Density-matrix bounds for the hydrazine radical cation (H₂NNH₂⁺) as it twists about N1–N2, (5e, 4o)

The model geometry is planar D2h, with these bond lengths in Å: N1–N2 1.30; N1–H1, N1–H2, N2–H3, N2–H4 1.02. Angle: H1–N1–N2 120°. From there the two halves turn rigidly about N1–N2, until the dihedral H1–N1–N2–H3 is θ = 0°, 20°, 40°, 55°, 70°, 80° and 90°. At each point H is the Coulomb Hamiltonian of 5 electrons in the 4 natural orbitals of a ²B₂ CASSCF/cc-pVDZ solution, with 6 inner orbitals (2 a, 2 b₁, 1 b₂, 1 b₃) kept full. This finite model is defined by its integrals in double precision, and its lower bounds say nothing about the continuum.

Orbitals at 0° (D2 labels; main atomic weights):
1 (b₃): π(N1–N2); N 2p 100%
2 (a): σ(N1–N2); N 2p 84%, N 2s 12%
3 (b₂): π*(N1–N2); N 2p 99%
4 (b₁): σ*(N1–N2); N 2p 67%, N 2s 31%

E(θ) is H's lowest doublet eigenvalue, in millihartree (mEh) from −110.929 hartree. The correlation energy will mean its depth below Φ, the high-spin determinant of these orbitals with most weight in that state. How do the lower bounds hold up along this path, and what do they prove about its shape?

Energy bounds are rounded outwards (lower ones down, upper ones up). The gaps and percentages that follow come from the printed numbers, and are rounded up where marked ≤.

⟨H⟩ is linear in the one- and two-electron density matrices (the moments), so its minimum under conditions that every state obeys is a lower bound, here certified in interval arithmetic. The minimizing moments are called the optimum. With annihilators a, occupations n = a†a and their total N, ⟨B†B⟩ ≥ 0 for any linear combination B of monomials aa (D), a†a† (Q) or a†a (G). For aaa (T1) or a†aa (T2), the three-electron terms cancel in ⟨B†B + BB†⟩ ≥ 0. With S_z = S = 1/2, the sum rules are ⟨X(N↑ − 3)⟩ = ⟨X(N↓ − 2)⟩ = ⟨XS₊⟩ = 0 for X = 1 or a†a.

Full CI gives the trial state Ψ (²B₂), which is numerically exact, so the gaps below are the lower bounds' own slack.
θ | natural occupations | weight of Φ | correlation energy | E ≤
0° | 1.99 1.98 1.01 0.02 | 0.98 | 36.6 | −36.180
20° | 1.99 1.98 1.01 0.02 | 0.98 | 36.5 | −33.386
40° | 1.99 1.98 1.01 0.03 | 0.98 | 36.4 | −24.063
55° | 1.99 1.98 1.01 0.03 | 0.98 | 36.4 | −11.549
70° | 1.99 1.97 1.01 0.03 | 0.98 | 36.6 | 6.585
80° | 1.99 1.97 1.01 0.03 | 0.98 | 36.8 | 21.994
90° | 1.98 1.97 1.01 0.03 | 0.98 | 37.1 | 40.029

Lower bounds, with each gap as a share of the correlation energy:
θ | DQ | DQG | DQG+T1 | DQG+T1+T2
0° | −81.4 (124%) | −36.659 (1.3%) | −36.181 (≤ 0.0028%) | −36.181 (≤ 0.0028%)
20° | −78.6 (124%) | −33.866 (1.3%) | −33.387 (≤ 0.0028%) | −33.387 (≤ 0.0028%)
40° | −69.1 (124%) | −24.548 (1.3%) | −24.064 (≤ 0.0028%) | −24.064 (≤ 0.0028%)
55° | −56.5 (123%) | −12.042 (1.4%) | −11.550 (≤ 0.0028%) | −11.550 (≤ 0.0028%)
70° | −38.5 (123%) | 6.079 (1.4%) | 6.584 (≤ 0.0028%) | 6.584 (≤ 0.0028%)
80° | −23.2 (123%) | 21.477 (1.4%) | 21.993 (≤ 0.0028%) | 21.993 (≤ 0.0028%)
90° | −5.5 (123%) | 39.497 (1.4%) | 40.028 (≤ 0.0027%) | 40.028 (≤ 0.0027%)
mean seconds | 0.02 | 0.05 | 0.06 | 0.1

Next is the DQG optimum, uncertified. An eigenvalue is the least value of a condition's mean square over B with coefficients of norm 1 (– if above −10⁻⁵).
θ | DQG gap | largest difference from Ψ's occupations | T1 eigenvalue | T2 eigenvalue | gap closed by T1
0° | 0.479 | 0.0010 | −0.00058 | −0.00086 | 99.8%
20° | 0.480 | 0.0010 | −0.00061 | −0.00092 | 99.8%
40° | 0.485 | 0.0010 | −0.00067 | −0.0011 | 99.8%
55° | 0.493 | 0.0010 | −0.00073 | −0.0012 | 99.8%
70° | 0.506 | 0.0011 | −0.00078 | −0.0013 | 99.8%
80° | 0.517 | 0.0011 | −0.00081 | −0.0013 | 99.8%
90° | 0.532 | 0.0012 | −0.00085 | −0.0014 | 99.8%

At 0°, Ψ has the leading weights |2210⟩ 0.982, |1121⟩ 0.012, |2012⟩ 0.0059 (digits are occupations of that point's natural orbitals, in order). The DQG optimum violates T1, for example on orbitals 1 [π(N1–N2)], 2 [σ(N1–N2)], 3 [π*(N1–N2)] and 4 [σ*(N1–N2)]. Take B₁ = a₄↓a₄↑a₃↓ and B₂ = a₄↓a₂↑a₁↓ (braces are anticommutators).
rounded mean of | Ψ | DQG
{B₁†, B₁} = n₃↓n₄↑n₄↓ + (1−n₃↓)(1−n₄↑)(1−n₄↓) = 1 − n₃↓ − n₄↑ − n₄↓ + n₃↓n₄↑ + n₃↓n₄↓ + n₄↑n₄↓ | 0.9815 | 0.9812
{B₂†, B₂} = n₁↓n₂↑n₄↓ + (1−n₁↓)(1−n₂↑)(1−n₄↓) | 0.0073 | 0.0073
{B₁†, B₂} = [n₄↓ + (1−n₄↓)]a†₃↓a†₄↑a₂↑a₁↓ = a†₃↓a†₄↑a₂↑a₁↓ | 0.0845 | 0.0864
In the last column the cross term's size exceeds the Cauchy–Schwarz limit √(0.9812×0.0073) = 0.0846. For B = B₁ − 11B₂, ⟨B†B + BB†⟩ = 0.9812 + 121×0.0073 − 22×0.0864 = −0.0363, against 0.0058 in Ψ. Alone, this 2×2 block gives E ≥ −36.617, closing 8.8% of the gap.

At 90°, where the DQG gap is largest in mEh, Ψ has the leading weights |2210⟩ 0.979, |1121⟩ 0.014, |2012⟩ 0.0059. The DQG optimum violates T1, for example on orbitals 1 [π(N1–N2)], 2 [σ(N1–N2)], 3 [mixed] and 4 [σ*(N1–N2)]. Take B₁ = a₄↓a₄↑a₃↓ and B₂ = a₄↓a₂↑a₁↓.
rounded mean of | Ψ | DQG
{B₁†, B₁} = n₃↓n₄↑n₄↓ + (1−n₃↓)(1−n₄↑)(1−n₄↓) = 1 − n₃↓ − n₄↑ − n₄↓ + n₃↓n₄↑ + n₃↓n₄↓ + n₄↑n₄↓ | 0.9791 | 0.9790
{B₂†, B₂} = n₁↓n₂↑n₄↓ + (1−n₁↓)(1−n₂↑)(1−n₄↓) | 0.0089 | 0.0087
{B₁†, B₂} = [n₄↓ + (1−n₄↓)]a†₃↓a†₄↑a₂↑a₁↓ = a†₃↓a†₄↑a₂↑a₁↓ | 0.0935 | 0.0950
For B = B₁ − 9B₂, the last column gives ⟨B†B + BB†⟩ = 0.9790 + 81×0.0087 − 18×0.0950 = −0.0263, against 0.0170 in Ψ. Alone, this 2×2 block gives E ≥ 39.524, closing 5.1% of the gap.

One point's lower bound and another's upper bound enclose E(90°) − E(0°), which the trial energies put at 76.209.
conditions | at least | at most | width over that
DQG | 39.497 − (−36.180) = 75.677 | 40.029 − (−36.659) = 76.688 | 1.3%
DQG+T1 | 40.028 − (−36.180) = 76.208 | 40.029 − (−36.181) = 76.21 | 0.0026%
DQG+T1+T2 | 40.028 − (−36.180) = 76.208 | 40.029 − (−36.181) = 76.21 | 0.0026%
DQG proves that 0° is the lowest of these points in this orbital space, whereas DQ cannot rule out 20°, 40°, 55° or 70°.